Stability against breakup of d K⁺ π⁻ π⁻

Four point charges move in continuous three-dimensional space, with H = Σ pᵢ²/2mᵢ + Σᵢ<ⱼ qᵢqⱼ/rᵢⱼ and ħ = 1. Particles 1 to 4 are d, K⁺, π⁻, π⁻, with charges +1, +1, −1, −1 and masses 17.75, 4.672, 1.321, 1.321 in muon masses, so that energies are in muonic hartree. Only Coulomb forces act, and nothing decays. E is the bottom of the spectrum, at zero total momentum, with identical particles symmetric in space. Labels such as 13 name groups of particles. Is there a bound state, and by how much?

All bounds are rounded outwards (lower ones down, upper ones up), with T and the required −V rounded up. Percentages come from the printed numbers and, except the first trial function's, are rounded down.

By the HVZ theorem the continuum starts at the lowest breakup into two fragments. A trial energy proves binding only against lower bounds on those. A fragment with no attraction counts as 0, and a pair with attraction −g/r and ν = 1/mᵢ + 1/mⱼ has −g²/(2ν). Triples are bounded below by a verified local energy (Barta) or by their pairs. Upper bounds come from Gaussians or from their own breakups. Rounded outwards:
13 (d π⁻), 14: g = 1, ν = 1/17.75 + 1/1.321, energy [−0.61475, −0.61474]
23 (K⁺ π⁻), 24: g = 1, ν = 1/4.672 + 1/1.321, energy [−0.51492, −0.51491]
123 (d K⁺ π⁻), 124: [−0.62997, −0.62733], at least 2.0% below its pair 13
134 (d π⁻ π⁻): [−0.64962, −0.64640], at least 5.1% below its pair 13
234 (K⁺ π⁻ π⁻): [−0.54203, −0.53871], at least 4.6% below its pair 23

The breakups, up to symmetry, are:
fragments | their charges | energy
13 + 24 | 0, 0 | [−1.12967, −1.12965]
134 + 2 | −1, +1 | [−0.64962, −0.64640]
123 + 4 | +1, −1 | [−0.62997, −0.62733]
234 + 1 | −1, +1 | [−0.54203, −0.53871]
12 + 34 | +2, −2 | 0
The lowest is 13 + 24.

A first trial function is exp(−Σ aᵢⱼrᵢⱼ²), with a₁₃ = a₁₄ = 0.19, a₂₃ = a₂₄ = 0.12 and the rest zero. Its kinetic energy is (3/2)Σaν ≈ (3/2)(2 × 0.19 × 0.8133 + 2 × 0.12 × 0.9710) ≈ 0.813. Each ⟨1/r⟩ is √(8/(πΩ)), where Ω is the pair's resistance in a network of conductances aᵢⱼ: Ω₁₂ = 6.798, Ω₁₃ = Ω₁₄ = 4.244, Ω₂₃ = Ω₂₄ = 5.780, Ω₃₄ = 6.452. The potential energy is 0.6120 − 2 × 0.7746 − 2 × 0.6638 + 0.6282 ≈ −1.637. The total, about −0.824, is 27% short of −1.12967.

Sums of such Gaussians, symmetrized and with every aᵢⱼ locally optimized as a random search adds terms, under a growing cap on their widths, give in ball arithmetic the upper bounds U. Margins are relative, and rounded down.
Gaussians | U | margin below −1.12967 | seconds
1 | −0.970 | −14.2% | 0.04
3 | −1.117 | −1.13% | 0.09
8 | −1.180 | 4.45% | 0.3
20 | −1.19681 | 5.94% | 1.2
60 | −1.20023 | 6.24% | 2.5
200 | −1.20050 | 6.26% | 12

U first passes −1.12967 with eight Gaussians. The system is bound, by at least 0.0708. A separate comparison with the clamped-nuclei curve of H₂ gives E ≥ −1.3110, so the binding energy is at most 0.182.

In the last trial state (⟨1/r⟩ is rounded so as to raise the energy, and ⟨r⟩ is uncertified):
pairs | qᵢqⱼ | ⟨1/r⟩ | ⟨r⟩ | ⟨r⟩ of the pair alone
12 | +1 | 0.59889 | 2.01 | –
13, 14 | −1 | 0.95053 | 1.64 | 1.22
23, 24 | −1 | 0.82450 | 1.82 | 1.46
34 | +1 | 0.55017 | 2.36 | –
Its potential energy is thus V ≤ −2.4010, and its kinetic energy is found to be T ≤ 0.96700/m₁ + 0.66123/m₂ + 0.66348/m₃ + 0.66348/m₄. For other masses the same state, best dilated, gives E ≤ −V²/(4T). That proves binding if it's below each breakup whose fragments don't have opposite charges, since a 1/r tail binds any that do. For example:
change | T | E ≤ | those breakups ≥ | verdict
m₁ × 0.8 | 1.2142 | −1.1869 | −1.1192 (13 + 24) | bound
m₁ × 1.25 | 1.1897 | −1.2113 | −1.1383 (13 + 24) | bound
m₂ × 0.8 | 1.2360 | −1.1660 | −1.1028 (13 + 24) | bound
m₂ × 1.25 | 1.1723 | −1.2293 | −1.1535 (13 + 24) | bound
m₃ × 0.8 | 1.3261 | −1.0867 | −1.0457 (14 + 23) | bound
m₃ × 1.25 | 1.1001 | −1.3100 | −1.2703 (13 + 24) | bound
m₃ and m₄ × 0.8 | 1.4517 | −0.9927 | −0.9297 (13 + 24) | bound
m₃ and m₄ × 1.25 | 0.99962 | −1.4417 | −1.3654 (13 + 24) | bound
At the original masses it's enough that −V ≥ 2.3292 > √(4 × 1.2006 × 1.12967). The repulsions add up to at most 1.150 and can only raise thresholds, so they could all be 6.2% stronger.

Suppose that only one level of the trial state's symmetry lay below ρ = −1.12967, which isn't proved. With the state's variance of 0.0240 and ρ − U ≥ 0.0708, Temple's inequality would give E ≥ −1.2005096 − 0.0240/0.0708 ≥ −1.540, no better than −1.3110. A further calculation, which weights the residual by the inverse kinetic energy (Lehmann and Goerisch), would give −1.200865. Without the hypothesis, this shows only that some level lies between that value and ρ.